Weighted Anderson clusters for the spin-1 Heisenberg chain of linear tetramers

Each cell n ∈ ℤ has spins aₙ, bₙ, cₙ and dₙ of length 1 (ħ = 1), and

H = Σₙ [aₙ·bₙ + cₙ·dₙ + 0.5 bₙ·cₙ + 1.5 dₙ·aₙ₊₁].

Bound the ground-state energy per cell, e, by sharing each coupling among its copies in a finite cluster, equally and then optimally.

Gaps and percentage ranges come from the printed, rounded bounds, and the ranges are rounded outwards (lower ends down, upper ends up).

If the translates of K add up to H, then e is at least K's lowest level. All bounds are verified and rounded outwards. On the consecutive sites a₁, b₁, c₁, d₁, a₂, b₂ (written a₁…b₂), equal shares give

K = (1/2) (a₁·b₁ + a₂·b₂ + b₁·c₁) + c₁·d₁ + (3/2) d₁·a₂.

The lowest sectors of K begin at −5.8454 for total spin 0 (15 multiplets), −5.691 for 1 (36), −5.136 for 2 (40) and −4.141 for 3 (29). So e ≥ −5.846.

The lowest multiplet has ⟨a₁·b₁⟩ = −1.70 and ⟨a₂·b₂⟩ = −1.41. To first order, moving part of a positive coupling to a copy with a higher mean raises the level. Optimizing and rounding gives

K = a₂·b₂ + c₁·d₁ + 0.5 b₁·c₁ + 1.5 d₁·a₂.

The lowest sectors of K begin at −5.766 for total spin 0, −5.766 for 1, −5.766 for 2 and −4.779 for 3. So e ≥ −5.766. These shares leave a₁ out altogether.

Matrix-product states of bond dimension χ give e ≤ −5.428 (χ = 2), −5.540 (χ = 4), −5.646 (χ = 8) and −5.650 (χ = 16 to 48). For 8 of the 16 clusters tried, picked by their results, the table has the lower bound with equal shares, that level's total spin, and the bound with optimized shares. A gap is the distance to −5.650 as a fraction of |e| ≈ 5.650.

cluster | spins | states | equal shares | total spin | gap | optimized | gap | time
a₁…a₂ | 5 | 243 | −6.060 | 1 | 7.3% | −6.060 | 7.3% | 0.02 s
b₁…b₂ | 5 | 243 | −5.766 | 1 | 2.1% | −5.766 | 2.1% | 0.01 s
c₁…c₂ | 5 | 243 | −5.766 | 1 | 2.1% | −5.766 | 2.1% | 0.01 s
d₁…d₂ | 5 | 243 | −6.060 | 1 | 7.3% | −6.060 | 7.3% | 0.01 s
b₁…c₂ | 6 | 729 | −5.753 | 0 | 1.8% | −5.753 | 1.8% | 0.02 s
a₁…c₂ | 7 | 2187 | −5.850 | 1 | 3.5% | −5.711 | 1.1% | 0.07 s
b₁…a₃ | 8 | 6561 | −5.840 | 0 | 3.4% | −5.711 | 1.1% | 0.2 s
b₁…b₃ | 9 | 19683 | −5.709 | 1 | 1.0% | −5.679 | 0.51% | 0.6 s

So −5.679 ≤ e ≤ −5.650. The lower bound comes from the row b₁…b₃, whose shares are listed below. The cluster a₁…a₂, which cuts d₀·a₁ on the left and a₂·b₂ on the right, leaves an optimized gap of 0.410, which is 3.5 times the 0.116 of b₁…b₂, which cuts a₁·b₁ on the left and b₂·c₂ on the right. On a₁…c₂ optimizing gains 0.139. With the rest kept equal, reweighting aₙ·bₙ alone recovers 98% of the unrounded gain; bₙ·cₙ alone, 37% (separate gains need not add up).

On b₁…b₃, the rounded shares below, listed from left to right, prove e ≥ −5.679. At the optimum, some state of the lowest level gives all copies of a term one mean. The means are uncertified.

term | copies' means at equal shares | new shares | common mean at the optimum | trial state
aₙ·bₙ | −1.40, −1.52 | 0.76, 0.24 | −1.424 | −1.401
cₙ·dₙ | −1.37, −1.44 | 0.49, 0.51 | −1.412 | −1.401
bₙ·cₙ | −1.46, −1.19 | 0.1, 0.4 | −1.283 | −1.280
dₙ·aₙ₊₁ | −1.48, −1.43 | 0.94, 0.56 | −1.467 | −1.473

The classical energy is −4, so fluctuations deepen it by 41.2 to 42.0%. Linear spin-wave theory gives −5.5187, above [−5.679, −5.650].

With coupling J on dₙ·aₙ₊₁, the cluster a₁…b₂ has these rounded best shares. The upper bounds use χ ≤ 16.

J | equal-share bound | shares of aₙ·bₙ | e ≥ | e ≤
0.375 | −4.387 | 0.7, 0.3 | −4.383 | −4.288
0.75 | −4.783 | 0.25, 0.75 | −4.773 | −4.626
2.25 | −7.060 | 0, 1 | −6.911 | −6.806
3 | −8.359 | 0, 1 | −8.147 | −8.046